Density-matrix bounds for sulfur trioxide (SO₃) as its S–O bonds stretch, (10e, 9o)

The model geometry is planar D3h, with these bond lengths in Å: each S–O 1.44. From there S–O1, S–O2 and S–O3 are set to r = 1.44, 1.7, 2.1, 2.4 and 2.9 Å, the pieces moving rigidly. At each point H is the Coulomb Hamiltonian of 10 electrons in the 9 natural orbitals of a ¹A₁ CASSCF/cc-pVDZ solution, with 15 inner orbitals (8 a₁, 2 b₁, 5 b₂) kept full. The orbitals are instead those of ¹B₁ at 2.1, 2.4 and 2.9 Å. This finite model is defined by its integrals in double precision, and its lower bounds say nothing about the continuum.

Orbitals at 1.44 Å (C2v labels; main atomic weights):
1 (a₁): σ(S–O); S 3s 43%, O1 2p 33%
2 (b₁): π(S–O2, S–O3); O2/O3 2p 62%, S 3p 30%
3 (a₁): σ(S–O); O2/O3 2p 40%, O1 2p 32%
4 (b₂): σ(S–O2, S–O3); O2/O3 2p 79%, S 3p 16%
5 (a₂): nonbonding π; O2/O3 2p 97%
6 (b₁): π*(S–O); S 3p 46%, O2/O3 2p 37%
7 (a₁): σ*(S–O); S 3s 43%, O2/O3 2p 35%
8 (b₂): σ*(S–O2, S–O3); S 3p 36%, O2/O3 2p 19%, non-valence 32%
9 (a₁): σ*(S–O1); S 3p 40%, O1 2p 20%, non-valence 20%

E(r) is H's lowest singlet eigenvalue, in millihartree (mEh) from −621.984 hartree. The correlation energy will mean its depth below Φ, the closed-shell determinant of these orbitals with most weight in that state (or the lowest, where none has any). How do the lower bounds hold up along this path, and do MP2 or coupled cluster fall below them?

Energy bounds are rounded outwards (lower ones down, upper ones up), and MP2, CCSD and CCSD(T) energies towards E. The bounds' gaps, and the percentages that follow, come from the printed numbers.

⟨H⟩ is linear in the one- and two-electron density matrices (the moments), so its minimum under conditions that every state obeys is a lower bound, here certified in interval arithmetic. The minimizing moments are called the optimum. With annihilators a, occupations n = a†a and their total N, ⟨B†B⟩ ≥ 0 for any linear combination B of monomials aa (D), a†a† (Q) or a†a (G). For aaa (T1) or a†aa (T2), the three-electron terms cancel in ⟨B†B + BB†⟩ ≥ 0. The moments are spin-invariant, and obey the sum rules ⟨X(N − 10)⟩ = ⟨XS_z⟩ = 0 for X = 1 or a†a.

Full CI gives the trial state Ψ, which is numerically exact, so the gaps below are the lower bounds' own slack.
r | state | natural occupations | weight of Φ | correlation energy | E ≤
1.44 Å | ¹A₁ | 1.99 1.98 1.98 1.96 1.96 0.06 0.05 0.01 0.01 | 0.93 | 121 | −121.771
1.7 Å | ¹A₁ | 1.98 1.91 1.91 1.90 1.90 0.19 0.13 0.04 0.04 | 0.82 | 215 | −4.98
2.1 Å | ¹B₁ | 2.00 1.82 1.72 1.08 1.01 1.00 0.91 0.28 0.18 | < 0.01 | 684 | 122.43
2.4 Å | ¹B₁ | 2.00 1.57 1.45 1.02 1.01 1.00 0.98 0.54 0.43 | < 0.01 | 713 | 132.61
2.9 Å | ¹B₁ | 2.00 1.21 1.16 1.00 1.00 1.00 1.00 0.83 0.79 | < 0.01 | 804 | 130.670
At 2.1 Å, 2.4 Å and 2.9 Å, Φ is a poor reference. It may lie well above the Hartree–Fock determinant, which would make the relative gaps there look smaller.

Lower bounds, with each gap as a share of the correlation energy:
r | DQ | DQG | DQG+T1 | DQG+T1+T2
1.44 Å | −486 (301%) | −135.64 (11%) | −127.67 (4.9%) | −122.388 (0.51%)
1.7 Å | −1059 (490%) | −46.5 (19%) | −26.6 (10%) | −10.07 (2.4%)
2.1 Å | −1802 (281%) | 64.9 (8.4%) | 94.4 (4.1%) | 112.61 (1.4%)
2.4 Å | −1912 (287%) | 91.3 (5.8%) | 118.46 (2.0%) | 123.61 (1.3%)
2.9 Å | −1943 (258%) | 117.52 (1.6%) | 129.030 (0.20%) | 129.704 (0.12%)
mean seconds | 0.09 | 0.1 | 0.4 | 3.1

Next is the DQG optimum, uncertified. An eigenvalue is the least value of a condition's mean square over B with coefficients of norm 1 (– if above −10⁻⁵). At 2.1 Å, 2.4 Å and 2.9 Å another singlet is so close that the optimum may resemble a mixture of states.
r | DQG gap | largest difference from Ψ's occupations | T1 eigenvalue | T2 eigenvalue | gap closed by T1
1.44 Å | 13.869 | 0.012 | −0.0055 | −0.0099 | 57%
1.7 Å | 41.52 | 0.063 | −0.025 | −0.034 | 48%
2.1 Å | 57.53 | 0.12 | −0.093 | −0.10 | 51%
2.4 Å | 41.31 | 0.14 | −0.11 | −0.16 | 66%
2.9 Å | 13.15 | 0.16 | −0.13 | −0.24 | 88%

At 1.44 Å, Ψ has the leading weights |222220000⟩ 0.935, |222111100⟩ 0.013, |222202000⟩ 0.011 (digits are occupations of that point's natural orbitals, in order). The DQG optimum violates T1, for example on orbitals 4 [σ(S–O2, S–O3)], 7 [σ*(S–O)] and 8 [σ*(S–O2, S–O3)]. For B = a₈↑a₇↑a₄↑ (braces are anticommutators), {B†, B} = n₄↑n₇↑n₈↑ + (1−n₄↑)(1−n₇↑)(1−n₈↑) = 1 − n₄↑ − n₇↑ − n₈↑ + n₄↑n₇↑ + n₄↑n₈↑ + n₇↑n₈↑ has the mean 0.001 in Ψ, but −0.003 in that optimum. Alone, this inequality gives E ≥ −135.30, closing 2.5% of the gap.

That optimum also violates T2, for example on orbitals 7 [σ*(S–O)] and 9 [σ*(S–O1)]. For B = a†₉↓a₉↑a₇↑, {B†, B} = n₇↑n₉↑(1−n₉↓) + (1−n₇↑)(1−n₉↑)n₉↓ = n₉↓ + n₇↑n₉↑ − n₇↑n₉↓ − n₉↑n₉↓ has the mean 0.0006 in Ψ, but −0.0011 in that optimum. Alone, this inequality gives E ≥ −135.58, closing 0.4% of the gap.

At 2.1 Å, where the DQG gap is largest in mEh, Ψ has the leading weights |222211000⟩ 0.323, |222011200⟩ 0.252, |221211010⟩ 0.046. The DQG optimum violates T1, for example on orbitals 4 [nonbonding π], 5 [π on O1] and 7 [π*(S–O)]. For B = a₇↑a₅↑a₄↑, {B†, B} = n₄↑n₅↑n₇↑ + (1−n₄↑)(1−n₅↑)(1−n₇↑) = 1 − n₄↑ − n₅↑ − n₇↑ + n₄↑n₅↑ + n₄↑n₇↑ + n₅↑n₇↑ has the mean 0.001 in Ψ, but −0.091 in that optimum. Alone, this inequality gives E ≥ 70.9, closing 10% of the gap.

That optimum also violates T2, for example on orbitals 4 [nonbonding π], 5 [π on O1] and 7 [π*(S–O)]. Take B₁ = a†₇↓a₇↑a₄↑ and B₂ = a†₅↓a₇↑a₄↑.
rounded mean of | Ψ | DQG
{B₁†, B₁} = n₄↑n₇↑(1−n₇↓) + (1−n₄↑)(1−n₇↑)n₇↓ = n₇↓ + n₄↑n₇↑ − n₄↑n₇↓ − n₇↑n₇↓ | 0.106 | 0.136
{B₂†, B₂} = n₄↑(1−n₅↓)n₇↑ + (1−n₄↑)n₅↓(1−n₇↑) | 0.073 | 0.028
{B₁†, B₂} = −[n₄↑n₇↑ − (1−n₄↑)(1−n₇↑)]a†₅↓a₇↓ = (1 − n₄↑ − n₇↑)a†₅↓a₇↓ | −0.031 | −0.139
In the last column the cross term's size exceeds the Cauchy–Schwarz limit √(0.136×0.028) = 0.062. For B = B₁ + B₂, ⟨B†B + BB†⟩ = 0.136 + 0.028 − 2×0.139 = −0.114, against 0.117 in Ψ. Alone, this 2×2 block gives E ≥ 66.1, closing 2.1% of the gap.

At 2.9 Å, Ψ has the leading weights |211121011⟩ 0.040, |211211101⟩ 0.040, |211101211⟩ 0.040. The DQG optimum violates T1, for example on orbitals 5, 6, 7 [nonbonding π]. For B = a₇↑a₆↑a₅↑, {B†, B} = n₅↑n₆↑n₇↑ + (1−n₅↑)(1−n₆↑)(1−n₇↑) = 1 − n₅↑ − n₆↑ − n₇↑ + n₅↑n₆↑ + n₅↑n₇↑ + n₆↑n₇↑ has the mean 0.065 in Ψ, but −0.103 in that optimum. Alone, this inequality gives E ≥ 118.08, closing 4.3% of the gap.

MP2, CCSD (iterated from the CISD amplitudes) and CCSD(T) are floating-point values for the same H, on the restricted Hartree–Fock solution that Φ relaxes to. A – means that the method was not run, the reference being too poor, or did not converge.
r | HOMO–LUMO gap (hartree) | MP2 | CCSD | CCSD(T)
1.44 Å | 0.73 | −98.3 | −118.5 | −121.06
1.7 Å | 0.45 | 18.2 | 12.2 | −0.1
2.1 Å | – | – | – | –
2.4 Å | – | – | – | –
2.9 Å | – | – | – | –
All the values shown lie above the upper bounds, and so above E.

One point's lower bound and another's upper bound enclose E(2.9 Å) − E(1.44 Å), which the trial energies put at 252.441.
conditions | at least | at most | width over that
DQG | 117.52 − (−121.771) = 239.291 | 130.670 − (−135.64) = 266.31 | 11%
DQG+T1 | 129.030 − (−121.771) = 250.801 | 130.670 − (−127.67) = 258.34 | 3.0%
DQG+T1+T2 | 129.704 − (−121.771) = 251.475 | 130.670 − (−122.388) = 253.058 | 0.63%
DQG proves that 1.44 Å is the lowest of these points in this orbital space, whereas DQ cannot rule out 1.7 Å, 2.1 Å, 2.4 Å or 2.9 Å.